The saturation field of the spin-½ Heisenberg strip of corner-sharing triangles with pendant spins

Each cell n ∈ ℤ has spins aₙ, bₙ and cₙ of length ½ (ħ = 1), and

H = H₀ − h Sᶻ_total, with H₀ = Σₙ [−aₙ·bₙ − bₙ·aₙ₊₁ + aₙ·aₙ₊₁ + 1.5 bₙ·cₙ].

Bracket h_sat, the least h at which the polarized state is a ground state.

Bounds and percentage ranges are rounded outwards (lower ends down, upper ends up), but values after ≈ are rounded to the nearest. Excesses come from the printed numbers.

The polarized state has ⟨H₀⟩ = −2 × 1/4 + 1/4 + 1.5 × 1/4 = 0.125 per cell. A magnon (one spin lowered by a step) of momentum k costs an eigenvalue of h + T, where the Hermitian matrix T has

T_aa = cos k, T_bb = 0.25, T_cc = −0.75, T_ab = −0.5 (1 + e^(−ik)), T_ac = 0, T_bc = 0.75.

With u = cos k, det(h + T) = h³ + uh² − 0.5h² − uh − 1.25h − 0.375u + 0.375. This is h(h² + 0.5h − 2.25) at k = 0 and (h − 1)(h² − 0.5h − 0.75) at k = π. Over all k, the largest root in h occurs at k = 0. Below it a magnon lowers the energy, so h_sat ≥ h₁ = (−1 + √37)/4 ≈ 1.27069.

For each spin let ν = ½ − Sᶻ and β = S⁺. Then, summing the quadratic form over sites, H = const + β†(h + T)β + V, with

V = Σₙ [−ν(aₙ)ν(bₙ) − ν(bₙ)ν(aₙ₊₁) + ν(aₙ)ν(aₙ₊₁) + 1.5 ν(bₙ)ν(cₙ)].

Magnons attract through ν(aₙ)ν(bₙ) and ν(bₙ)ν(aₙ₊₁), so h₁ might not suffice.

N magnons that change H₀ by E prove h_sat ≥ −E/N. On Bloch sums of the magnon pairs b₁b₂, b₁c₂, c₁b₂ and c₁c₂ with momentum π, H₀ changes by [[0.5, 0.75, 0.75, 0], [0.75, −0.5, 0, 0.75], [0.75, 0, −0.5, 0.75], [0, 0.75, 0.75, −1.5]], with lowest level at most −2.3027, so h_sat ≥ 1.1513, not yet above h₁. Each row below limits the span from the first magnon to the last, in sites ordered a₁, b₁, c₁, a₂, …, which cramps the larger N.

N | greatest span | states | momentum | mean span | h_sat ≥ | above h₁?
2 | 48 | 144 | π | 2.6 | 1.2748 | yes
3 | 24 | 828 | 0 | 5.2 | 1.2726 | yes
4 | 16 | 1680 | π | 7.8 | 1.2710 | yes
5 | 12 | 1485 | 0 | 9.2 | 1.2579 | no
6 | 12 | 2376 | π | 10.4 | 1.1999 | no

The two magnons favour c₁c₂ (31%), b₁c₂ (15%) and c₁b₂ (15%), with the rest spread over other configurations.

From above, H is the sum of the translates of

K = −a₁·b₁ − b₁·a₂ + a₁·a₂ + (3/2) b₁·c₁ − h[(1/2) (aᶻ₁ + aᶻ₂) + bᶻ₁ + cᶻ₁],

whose polarized state lies below all its states with 1, 2, 3 and 4 magnons beyond h ≈ 1.271, 1.3333, 0.606 and 0.000, so h_sat ≤ 1.334. Longer runs of sites, and added terms that cancel between translates, give these upper bounds:

best cluster tried of each length | equal shares | best terms added | excess over 1.2748 | time
a₁…a₂ | 1.334 | 1.334 | 4.6% | 0.04 s
a₁…b₂ | 1.727 | 1.334 | 4.6% | 0.07 s
a₁…c₂ | 1.439 | 1.334 | 4.6% | 0.1 s
a₁…a₃ | 1.348 | 1.300 | 2.0% | 0.2 s
a₁…b₃ | 1.613 | 1.293 | 1.4% | 0.2 s
a₁…c₃ | 1.422 | 1.292 | 1.3% | 0.8 s
a₁…a₄ | 1.342 | 1.2804 | 0.44% | 6 s

So 1.2748 ≤ h_sat ≤ 1.2804, which exceeds h₁ by 0.32 to 0.77%. The lower bound comes from the row with N = 2 and greatest span 48, and the upper from the row a₁…a₄, by separate certificates that are not printed.

With coupling g on bₙ·cₙ, the cluster a₁…c₃ confirms each h₁ as h_sat to 0.00001:

g | h₁ | reached at
0.375 | 1 | k = π
0.75 | 1 | k = π
2.25 | (1 + √217)/8 ≈ 1.9664 | k = 0
3 | (1 + √19)/2 ≈ 2.6794 | k = 0
4.5 | (5 + √133)/4 ≈ 4.1331 | k = 0